Ground-state bootstrap of a soft mode with three components

On the whole of ℝ³, with ħ = 1, H = ½(p_x² + p_y² + p_z²) + V and
  V = 0.25(x² + y² + z²) + 0.5(x² + y² + z²)² − (x²y² + x²z² + y²z²) + 0.25(x² + y² + z²)³ + 0.5(x + y + z).
Bound the ground energy E₀ on both sides.

Bounds, including derived ones, are rounded outwards (lower ones down, upper ones up). Widths, growth factors and percentages come from the printed numbers, and keep two significant digits.

Expanded, V = 0.25x⁶ + 0.75x⁴y² + 0.75x⁴z² + 0.75x²y⁴ + 1.5x²y²z² + 0.75x²z⁴ + 0.25y⁶ + 0.75y⁴z² + 0.75y²z⁴ + 0.25z⁶ + 0.5x⁴ + 0.5y⁴ + 0.5z⁴ + 0.25x² + 0.25y² + 0.25z² + 0.5x + 0.5y + 0.5z. The ground state is invariant under (y, z) → (z, y) and (x, y) → (y, x). The partial derivatives of V are
  V_x = 1.5x⁵ + 3x³y² + 3x³z² + 1.5xy⁴ + 3xy²z² + 1.5xz⁴ + 2x³ + 0.5x + 0.5
  V_y = 1.5x⁴y + 3x²y³ + 3x²yz² + 1.5y⁵ + 3y³z² + 1.5yz⁴ + 2y³ + 0.5y + 0.5
  V_z = 1.5x⁴z + 3x²y²z + 3x²z³ + 1.5y⁴z + 3y²z³ + 1.5z⁵ + 2z³ + 0.5z + 0.5
Stationarity, ⟨[H, O]⟩ = 0, gives
  O = xp_x: ⟨p_x²⟩ = 1.5⟨x⁶⟩ + 3⟨x⁴y²⟩ + 3⟨x⁴z²⟩ + 1.5⟨x²y⁴⟩ + 3⟨x²y²z²⟩ + 1.5⟨x²z⁴⟩ + 2⟨x⁴⟩ + 0.5⟨x²⟩ + 0.5⟨x⟩
  O = p_x: 1.5⟨x⁵⟩ + 3⟨x³y²⟩ + 3⟨x³z²⟩ + 1.5⟨xy⁴⟩ + 3⟨xy²z²⟩ + 1.5⟨xz⁴⟩ + 2⟨x³⟩ + 0.5⟨x⟩ + 0.5 = 0
So E₀ = ⟨ε⟩, with ε = x⁶ + 3x⁴y² + 3x⁴z² + 3x²y⁴ + 6x²y²z² + 3x²z⁴ + y⁶ + 3y⁴z² + 3y²z⁴ + z⁶ + 1.5x⁴ + 1.5y⁴ + 1.5z⁴ + 0.5x² + 0.5y² + 0.5z² + 0.75x + 0.75y + 0.75z.

Every state has ⟨O†O⟩ ≥ 0, and the ground state also has ⟨O†[H, O]⟩ ≥ 0, as O cannot lower its energy. For O = ∂_x + W, with a polynomial W, these are ⟨P⟩ ≥ 0 and ⟨N⟩ ≥ 0, where
  P = xV_x + W² − W_x, N = ½V_xx − 2WV_x + 0.5|∇W|², and likewise in the other variables.

From above:
  O = ∂_x + 2.8x: N₁ = −8.4x⁶ − 16.8x⁴y² − 16.8x⁴z² − 8.4x²y⁴ − 16.8x²y²z² − 8.4x²z⁴ − 7.45x⁴ + 4.5x²y² + 4.5x²z² + 0.75y⁴ + 1.5y²z² + 0.75z⁴ + 0.2x² − 2.8x + 4.17
  O = ∂_y + 2.8y: N₂ = −8.4x⁴y² − 16.8x²y⁴ − 16.8x²y²z² − 8.4y⁶ − 16.8y⁴z² − 8.4y²z⁴ + 0.75x⁴ + 4.5x²y² + 1.5x²z² − 7.45y⁴ + 4.5y²z² + 0.75z⁴ + 0.2y² − 2.8y + 4.17
  O = ∂_z + 2.8z: N₃ = −8.4x⁴z² − 16.8x²y²z² − 16.8x²z⁴ − 8.4y⁴z² − 16.8y²z⁴ − 8.4z⁶ + 0.75x⁴ + 1.5x²y² + 4.5x²z² + 0.75y⁴ + 4.5y²z² − 7.45z⁴ + 0.2z² − 2.8z + 4.17
  −ε − 0.19N₁ − 0.19N₂ − 0.19N₃ + 0.07V_x + 0.07V_y + 0.07V_z = 0.596x⁶ + 1.788x⁴y² + 1.788x⁴z² + 1.788x²y⁴ + 3.576x²y²z² + 1.788x²z⁴ + 0.596y⁶ + 1.788y⁴z² + 1.788y²z⁴ + 0.596z⁶ + 0.105x⁵ + 0.105x⁴y + 0.105x⁴z + 0.21x³y² + 0.21x³z² + 0.21x²y³ + 0.21x²y²z + 0.21x²yz² + 0.21x²z³ + 0.105xy⁴ + 0.21xy²z² + 0.105xz⁴ + 0.105y⁵ + 0.105y⁴z + 0.21y³z² + 0.21y²z³ + 0.105yz⁴ + 0.105z⁵ − 0.3695x⁴ − 1.995x²y² − 1.995x²z² − 0.3695y⁴ − 1.995y²z² − 0.3695z⁴ + 0.14x³ + 0.14y³ + 0.14z³ − 0.538x² − 0.538y² − 0.538z² − 0.183x − 0.183y − 0.183z − 2.2719
This is −3.14 plus a sum of squares, whose exact Gram matrix has size 16.
Hence E₀ ≤ 3.14.

Give weight 1 to x, y and z and weight 3 to each momentum. Both conditions, for all O up to a total weight, and stationarity, for products of two such O, form a semidefinite program in the moments. Its least and greatest ⟨H⟩ bound E₀, and its duals are checked exactly. The width between the bounds is relative to the zero-point energy, E₀ − min V ≈ 2.63.

constraints | free moments | lower | upper | width | seconds
⟨V⟩ with position moments only | 22 | −0.4145 | none | — | 0.02
weight 3, without ⟨O†[H, O]⟩ ≥ 0 | 21 | 2.162 | none | — | 0.04
weight 3 (23 operators) | 28 | 2.162 | 2.70 | 0.20 | 0.08
weight 4 (47 operators) | 62 | 2.196 | 2.2214 | 0.0097 | 0.6
weight 5 (86 operators) | 114 | 2.21416 | 2.21517 | 3.8×10⁻⁴ | 4
weight 6 (150 operators) | 183 | 2.214660 | 2.214692 | 1.2×10⁻⁵ | 36

Trial states give E₀ ≤ 2.230 (Hartree product) and E₀ ≤ 2.214676 (24 oscillator states a variable). The bootstrap's upper bound passes the first at weight 4.

With constraints left out at weight 4, each bound's distance from the opposite end of the best interval, [2.214660, 2.214676], grows by the factor in brackets:

restriction | lower | upper
momenta appear in no product | 2.168 (×2.5) | 2.67 (×68)
no O above weight 3 mixes variables | 2.165 (×2.7) | 2.53 (×47)
⟨O†O⟩ only without momenta | 0.70 (×81) | 2.93 (×110)
⟨O†[H, O]⟩ ≥ 0 only to weight 3, stationarity kept | 2.178 (×2.0) | 2.2223 (×1.1)
⟨O†O⟩ only to weight 3 | 2.162 (×2.8) | 2.67 (×68)

The same constraints bound other means. The further columns are uncertified.

mean of | certified at weight 4 | a loose optimum at weight 3, without ⟨O†[H, O]⟩ ≥ 0 | Hartree product state
x | [−0.1207, −0.1142] | −0.12 | −0.11
x² | [0.2486, 0.2549] | 0.26 | 0.25
xy | [0.0102, 0.0144] | 0.013 | 0.013
x⁴ | [0.170, 0.183] | 0.18 | 0.17
p_x² | [1.063, 1.079] | 1.05 | 1.08

The covariance of x and y is in [−0.0044, 0.0014], which leaves its sign open. O = y − z + 0.04xy − 0.04xz + 0.06y² − 0.06z² has zero mean, ⟨O[H, O]⟩ ≤ 0.968 and ⟨O²⟩ ≥ 0.457, so E₁ − E₀ ≤ 2.119 (diagonalization gives 2.056). A Gaussian with variances 0.23, 0.23 and 0.23, centred at (−0.11, −0.11, −0.11), gives E₀ ≤ 2.2818, above the best upper bound by 2.6% of the zero-point energy.